A wire network of eight cells at flux 1/4 per square

· 1 · 2 ·
· 3 4 5 5
· 6 · · ·
7 7 · · ·
8 8 · · ·

Equal digits mark the unit squares of one cell, and thin wires follow the cells' outlines. With f = 1/4 flux quanta per square, bound the lowest eigenvalue λ of (−i d/ds − a)², where a is the vector potential along a wire and junctions are Kirchhoff. In a superconductor, λ sets the Little–Parks shift of Tc.

Bounds are rounded outwards (lower ones down, upper ones up). Percentages come from the printed bounds.

From the picture's lower left corner, the junctions are at A(1, 4), B(2, 4), C(3, 4), D(4, 4), E(1, 3), F(2, 3), G(3, 3), H(1, 2), I(2, 2), J(0, 1), K(2, 1). A ring of length P whose flux is δ from an integer costs at least (2πδ/P)². Share out each wire's kinetic energy among rings:

cells enclosed | wires | P | flux | level | share | share×level ≥
1 | AB AB′ | 4 | 1/4 | π²/64 | 1/2 | 0.077
2 | CD CD′ | 4 | 1/4 | π²/64 | 3/5 | 0.092
4 | BC BF CG FG | 4 | 1/4 | π²/64 | 3/10 | 0.046
5 | CD CG DG | 6 | 1/2 | π²/36 | 2/5 | 0.109
6 | EF EH FI HI | 4 | 1/4 | π²/64 | 1/5 | 0.030
7 | HI HJ IK JK | 6 | 1/2 | π²/36 | 1/2 | 0.137
8 | JK JK′ | 6 | 1/2 | π²/36 | 1/2 | 0.137
1, 3 | AB′ AE BF EF | 6 | 1/2 | π²/36 | 1/10 | 0.027
3, 4 | AB AE BC CG EF FG | 6 | 1/2 | π²/36 | 1/5 | 0.054
3, 6 | AB AE BF EH FI HI | 6 | 1/2 | π²/36 | 3/10 | 0.082
1, 2, 3, 4, 5 | AB′ AE BC CD′ DG EF FG | 14 | 3/2 | π²/196 | 2/5 | 0.020

No wire's shares may exceed 1 in all, and each wire collects share×level from every ring through it. The phase θ is for later.

wire | cells beside it | ℓ | θ = 2πf∫x dy | share used | cost per probability
AB | 1, 3 | 1 | 0 | 1 | 0.077 + 0.054 + 0.082 = 0.213
AB′ | 1 | 3 | −π/2 | 1 | 0.077 + 0.027 + 0.020 = 0.124
AE | 3 | 1 | −π/2 | 1 | 0.027 + 0.054 + 0.082 + 0.020 = 0.183
BC | 4 | 1 | 0 | 9/10 | 0.046 + 0.054 + 0.020 = 0.120
BF | 3, 4 | 1 | −π | 7/10 | 0.046 + 0.027 + 0.082 = 0.155
CD | 2, 5 | 1 | 0 | 1 | 0.092 + 0.109 = 0.201
CD′ | 2 | 3 | −π/2 | 1 | 0.092 + 0.020 = 0.112
CG | 4, 5 | 1 | −3π/2 | 9/10 | 0.046 + 0.109 + 0.054 = 0.209
DG | 5 | 4 | −5π/2 | 4/5 | 0.109 + 0.020 = 0.129
EF | 3, 6 | 1 | 0 | 9/10 | 0.030 + 0.027 + 0.054 + 0.020 = 0.131
EH | 6 | 1 | −π/2 | 1/2 | 0.030 + 0.082 = 0.112
FG | 4 | 1 | 0 | 9/10 | 0.046 + 0.054 + 0.020 = 0.120
FI | 6 | 1 | −π | 1/2 | 0.030 + 0.082 = 0.112
HI | 6, 7 | 1 | 0 | 1 | 0.030 + 0.137 + 0.082 = 0.249
HJ | 7 | 2 | 0 | 1/2 | 0.137
IK | 7 | 1 | −π | 1/2 | 0.137
JK | 7, 8 | 2 | 0 | 1 | 0.137 + 0.137 = 0.274
JK′ | 8 | 4 | π | 1/2 | 0.137

The cheapest wire bounds the whole, so λ ≥ 0.112, set by CD′, EH and FI. From above, London's trial state has constant modulus. If its phase winds (0, 0, 0, 0, 1, 0, 1, 0) times around the cells, its loop currents 2πj obey Kirchhoff's equations, with lengths as resistances and winding − flux as the source:

4j₁ − j₃ = −1/4
4j₂ − j₅ = −1/4
−j₁ + 4j₃ − j₄ − j₆ = −1/4
−j₃ + 4j₄ − j₅ = −1/4
−j₂ − j₄ + 6j₅ = 1 − 1/2
−j₃ + 4j₆ − j₇ = −1/4
−j₆ + 6j₇ − 2j₈ = 1 − 1/2
−2j₇ + 6j₈ = −1/2

Thus j ≈ (−0.09405, −0.04689, −0.12619, −0.07844, 0.06245, −0.08228, 0.04707, −0.06764), and Σj×(right side) ≈ 0.19554. Times 4π², over the total length 30, this gives λ ≤ 0.2574. The windings (0, 0, 0, 0, 1, 0, 0, 1) give the next-lowest value, 0.2903.

Solving on each wire gives an exact count. The levels below k² number Σ⌊kℓ/π⌋ plus the negative pivots of the Hermitian matrix with diagonal Σ cot kℓ and off-diagonals −Σexp(iθ)/sin kℓ.

Here every kℓ is below π, so only the pivots count.

k | pivots, A to K | count
0.4746 | 4.04, 4.55, 4.93, 0.577, 4.04, 5.07, 0.927, 2.98, 2.63, 0.393, 0.0069 | 0
0.4747 | 4.04, 4.55, 4.93, 0.576, 4.03, 5.07, 0.923, 2.98, 2.62, 0.392, −0.0039 | 1

The count gives 0.225245 ≤ λ ≤ 0.225341. The rings reach 50% of that upper bound, and London's exceeds it by 14%.

The three methods at this and other fields:

flux f | rings' bound, best shares | λ | London's bound | windings
1/16 | 0.0169 | 0.0290 to 0.0291 | 0.0295 | (0, 0, 0, 0, 0, 0, 0, 0)
1/8 | 0.0650 | 0.109 to 0.110 | 0.118 | (0, 0, 0, 0, 0, 0, 0, 0)
3/16 | 0.0923 | 0.195 to 0.196 | 0.227 | (0, 0, 0, 0, 0, 0, 1, 0)
1/4 | 0.116 | 0.225245 to 0.225341 | 0.258 | (0, 0, 0, 0, 1, 0, 1, 0)
3/8 | 0.0856 | 0.162 to 0.163 | 0.267 | (0, 0, 1, 0, 1, 0, 1, 1)
1/2 | 0.0527 | 0.0803 to 0.0804 | 0.339 | (0, 1, 1, 0, 1, 0, 1, 1)